Temple's bound for LiHe₂H₃⁹⁺ as a piece of the triangular lattice

Nuclei 1–6, of charges 1, 2, 2, 1, 1, 3, are fixed in the xy plane at (0,1), (2,1), (3,0), (4,1), (6,1) and (8,1), with x in units of 0.4 and y in units of 0.4√3. An electron in ℝ³, at distances r₁, …, r₆ from them, has H = −½Δ − 1/r₁ − 2/r₂ − 2/r₃ − 1/r₄ − 1/r₅ − 3/r₆ in atomic units. We enclose its ground energy E from a trial function's mean ⟨H⟩ and variance σ².

Bounds are rounded outwards (lower ones down, upper ones up), and gaps come from the printed numbers. Each basis's ⟨H⟩ and Eckart's numerator are rounded up, and ρ and Eckart's denominator down.

The point group is Cs, and no two sites are equivalent. The distances, which the sums use unrounded, are
site | to 1 | to 2 | to 3 | to 4 | to 5 | to 6 | others' charge/distance, summed | ⟨H⟩ in its 1s orbital
1 | 0 | 0.8 | 1.39 | 1.6 | 2.4 | 3.2 | 5.92 | −5.21
2 | 0.8 | 0 | 0.8 | 0.8 | 1.6 | 2.4 | 6.88 | −8.34
3 | 1.39 | 0.8 | 0 | 0.8 | 1.39 | 2.12 | 6.61 | −8.19
4 | 1.6 | 0.8 | 0.8 | 0 | 0.8 | 1.6 | 8.75 | −6.71
5 | 2.4 | 1.6 | 1.39 | 0.8 | 0 | 0.8 | 8.11 | −6.43
6 | 3.2 | 2.4 | 2.12 | 1.6 | 0.8 | 0 | 3.97 | −8.43

The ground state has no node, so the group leaves it unchanged, and all trial functions below are invariant too. If ρ is at most the next level of that symmetry, then ⟨(H−E)(H−ρ)⟩ ≥ 0, so E ≥ ⟨H⟩ − σ²/(ρ − ⟨H⟩) once ⟨H⟩ < ρ. Birman–Schwinger with N Sturmian shells on each of the 6 sites and a bounded tail certifies these floors under the first three such levels:
N | lowest | second | third | time
2 | −14.4 | −12.2 | −10.6 | 70 ms
4 | −10.3 | −9.81 | −7.45 | 0.1 s
6 | −9.47 | −9.16 | −6.94 | 0.3 s
8 | −9.39 | −8.87 | −6.81 | 1.3 s
10 | −9.363 | −8.755 | −6.755 | 6.3 s
So take ρ = −8.76.

As a first trial function u, add up
−e^(−0.8r₁²) + e^(−6r₁²);
2e^(−0.8r₂²) + 10e^(−6r₂²);
e^(−0.8r₃²) + 9e^(−6r₃²);
2e^(−0.8r₄²) + 5e^(−6r₄²);
2e^(−6r₅²);
3e^(−6r₆²).
With T = −½Δ and V = T − H, normalized u has ⟨T⟩ = 2.839, ⟨V⟩ = 11.873, ‖Tu‖² = 26.9, 2⟨Tu,Vu⟩ = 97.2 and ⟨V²⟩ = 163.1. So ⟨H⟩ is in [−9.035, −9.034] and σ² = ‖Hu‖² − ⟨H⟩² ≈ 26.9 − 97.2 + 163.1 − 81.6, from unrounded integrals, is at most 11.2, which gives E ≥ −9.035 − 11.2/0.274 ≥ −50.0.

Now give each site Gaussians with exponents 0.15×2.5ʲ, j = 0–31 for s, 1–10 for p, 1–6 for d and 2–4 for f, and keep their combinations of that symmetry; the interval integrals take 42 s. Temple uses the Ritz vector, and Lehmann's bound is Temple's maximized over the basis, which grows in j or in angular momentum, whichever gives the smaller σ². The split is the percentage of σ² within 0.05 of a site, from 0.05 to 0.5, and beyond 0.5 (uncertified).
basis | size | ⟨H⟩ | σ² ≤ | split | Temple | Lehmann | its gap/(−E)
s, j≤3 | 24 | −9.114 | 8.19 | 39/52/9 | −32.25 | −30.95 | 234%
s, j≤6 | 42 | −9.279 | 4.73 | 77/20/3 | −18.40 | −17.18 | 85%
s, j≤10 | 66 | −9.283 | 1.40 | 56/32/12 | −11.96 | −11.76 | 27%
s, j≤15 | 96 | −9.283 | 0.691 | 12/64/24 | −10.61 | −10.53 | 13%
sp, j≤15 | 216 | −9.337 | 0.118 | 72/23/5 | −9.55 | −9.53 | 2.1%
sp, j≤20 | 246 | −9.3379 | 0.0431 | 23/62/15 | −9.413 | −9.403 | 0.70%
spd, j≤20 | 354 | −9.3388 | 0.00927 | 90/7/3 | −9.355 | −9.355 | 0.17%
spd, j≤25 | 384 | −9.33884 | 0.00192 | 51/35/14 | −9.3422 | −9.3417 | 0.031%
spd, j≤31 | 420 | −9.33884 | 0.00113 | 16/61/23 | −9.3408 | −9.3404 | 0.017%
spdf, j≤31 | 492 | −9.338853 | 0.000357 | 27/48/25 | −9.33947 | −9.33934 | 0.0052%
In the last row Temple's bound is 0.000357/0.579 ≈ 0.00062 under ⟨H⟩, and beats the Sturmian floor −9.363.

Raising the top exponent from 1.4×10⁷ to 1.3×10⁹ divides σ² by 4.8 and lifts Temple's bound by 0.013, while the unrounded ⟨H⟩ moves by less than 10⁻⁹. A missing cusp costs variance in proportion to (charge × ψ)² at the site. The best ψ has |ψ| = 0.20 at {1}, |ψ| = 1.4 at {2}, |ψ| = 1.3 at {3}, |ψ| = 0.79 at {4}, |ψ| = 0.32 at {5} and |ψ| = 0.49 at {6}, which, counting every site, predicts shares of <1%, 45%, 39%, 3%, 1% and 12% (rounded to total 100%); within 0.05 of the sites, the row spd, j≤20 has <1%, 44%, 39%, 4%, 1% and 12% (rounded to total 100%).

Leaving out some of the 492 functions moves the two unrounded bounds as follows:
left out | ⟨H⟩ rises by | Lehmann falls by
j>10 | 2.1×10⁻⁵ | 1.2
exponents up to 0.375 | 1.0×10⁻⁵ | 0.00021
p | 0.0030 | 0.16
d | 0.00063 | 0.038
f | 1.2×10⁻⁵ | 0.0010
those on {1} | 0.00042 | 0.045
those on {2} | 0.056 | 2.2
those on {3} | 0.060 | 2.7
those on {4} | 0.0064 | 0.71
those on {5} | 0.0011 | 0.031
those on {6} | 0.0081 | 0.0064

The second level's floor from N = 4, −9.81, is under E itself and can't serve as ρ. With ρ = −9.16 from N = 6, Temple's last gap would be 0.0020 in place of 0.00062. Lehmann's method with two levels under ρ = −6.76 gives E ≥ −9.33897. Its floor for the second level of this symmetry, with the second Ritz value, puts that level in [−8.63177, −8.63151], which is [0.70708, 0.70746] above E. By Eckart's inequality, at most (⟨H⟩ − E)/(ρ − E) ≤ 0.00012/0.578 ≤ 0.00021 of the last Ritz vector's squared norm lies outside the true state. Altogether −9.33897 ≤ E ≤ −9.338853.